Free energy of the spin-½ Ising antiferromagnet in a tilted field on the quartz net at T = 2

The infinite quartz net has sites A, B and C in each cell (x,y,z). The bonds are A–B, A–B(−1,0,0), A–C(−1,0,−1), A–C(0,−1,−1), B–C, B–C(0,−1,0) and their translates, where a bare letter means cell 0. Each site has Pauli matrices X, Y, Z, and H is the sum of ZᵢZⱼ over bonds and −2 Xᵢ − 2 Zᵢ over sites. Bound f = −T ln tr e^(−H/T) per site.

Bounds are rounded outwards (lower ones down, upper ones up). Gaps and their scale Δ come from the printed numbers, and Δ is rounded up.

Cover the lattice with copies of a tile of N sites. The product of their Gibbs states gives Nf ≤ −T ln tr e^(−H_tile/T) + ⟨cut bonds⟩ (Gibbs–Bogoliubov). For a lower bound, put bonds related by H's symmetries in one class, and divide each coupling in the tile by the share of its class that the tiles keep. H is then the mean of that tiling's symmetric images, and as f is concave in H, Nf is at least the scaled tile's free energy.

The tile 1 = A, 2 = B, 3 = C has these levels.
−7.864, −4.187, −2√2, −2.373, 1.560, 2√2, 3.128, 9.735
With them unrounded, the trace is e^(3.9320) + e^(2.093) + e^(1.414) + e^(1.186) + e^(−0.78) + … ≈ 67.430, and the cut bonds add 0.8527, so f ≤ −2.5231. Scaling 1–2, 2–3 by 3 makes the trace e^(4.716) + e^(3.25) + e^(1.41) + e^(0.94) + e^(−0.51) + … ≈ 145.2, so f ≥ −3.3188.

These are the bounds from the most compact tiles found, with times that leave out that search.
N | bonds kept | f ≥ | f ≤ | time
3 | 2 of 6 | −3.3188 | −2.5231 | 0.02 s
6 | 6 of 12 | −3.0236 | −2.6315 | 0.03 s
9 | 10 of 18 | −3.0165 | −2.6420 | 0.6 s

Now order the sites by z, then y, then x, then letter. Give each a shield, a few earlier sites, and let h be its bonds to earlier sites plus its field. By strong subadditivity, f is at least the mean over sites of ⟨h⟩ − T[S(site and shield) − S(shield)]. Each term alone is at least −T ln λmax(R), where R is e^(−h/T) traced over the site.
A has the earlier neighbours B(−1,0,0), C(−1,0,−1), C(0,−1,−1), and R has eigenvalues 3.386 (×4), 6.231 (×3), 14.84. Its shield then grows by C(0,−1,0).
B has the earlier neighbours A, C(0,−1,0), and R has eigenvalues 3.086, 4.356 (×2), 9.463. Its shield then grows by C(0,0,−1), C(1,−1,−1).
C has the earlier neighbour B, and R has eigenvalues 3.386, 6.231. Its shield then grows by C(1,−1,0), C(0,1,−1), C(−1,1,−1).
So −(2/3) ln(14.84 × 9.463 × 6.231) gives f ≥ −4.52. The Markov entropy decomposition instead minimizes that mean over density matrices that agree wherever their images under H's symmetries overlap, with shields grown to k sites. Its gap to the best tiling's f ≤ −2.6420 is given relative to Δ = 1.49, the most that the best lower bound lets f lie below −T ln 2.
k | unknown averages | f ≥ | gap/Δ | time
1 | 103 | −2.9683 | 22% | 0.3 s
2 | 121 | −2.9260 | 19% | 0.2 s
3 | 300 | −2.8901 | 17% | 0.7 s
4 | 1340 | −2.8699 | 15% | 10 s

These are some uncertified averages in the density matrices that attain those bounds, with a dash where none of them holds the sites.
average | k = 1 | k = 2 | k = 4
⟨ZZ⟩ on A, B | −0.414 | −0.385 | −0.349
⟨X⟩ on A | 0.557 | 0.577 | 0.593
⟨Z⟩ on A | 0.191 | 0.194 | 0.200
⟨ZZ⟩ on B(−1,0,0), C(−1,0,−1) | 0.705 | 0.686 | 0.387
⟨ZZ⟩ on B(−1,0,0), C(0,−1,−1) | 0.694 | 0.462 | 0.404
⟨ZZ⟩ on C(−1,0,−1), C(0,−1,−1) | 0.694 | 0.409 | 0.364
⟨ZZ⟩ on B, C(1,−1,0) | – | −0.512 | −0.474

With translations as the only lattice symmetry, k = 2 gives −2.9425. For comparison, the high-temperature series −T ln 2 − 5T⁻¹ + 8T⁻² − (95/6)T⁻³ is no bound. It is set beside the bounds on f here.
T | k = 2 ≥ | tiles ≤ | series
8 | −6.133 | −6.014 | −6.076
4 | −3.783 | −3.577 | −3.770
2 | −2.926 | −2.642 | −3.865
1 | −2.717 | −2.398 | −13.526
1/2 | −2.699 | −2.368 | −105.013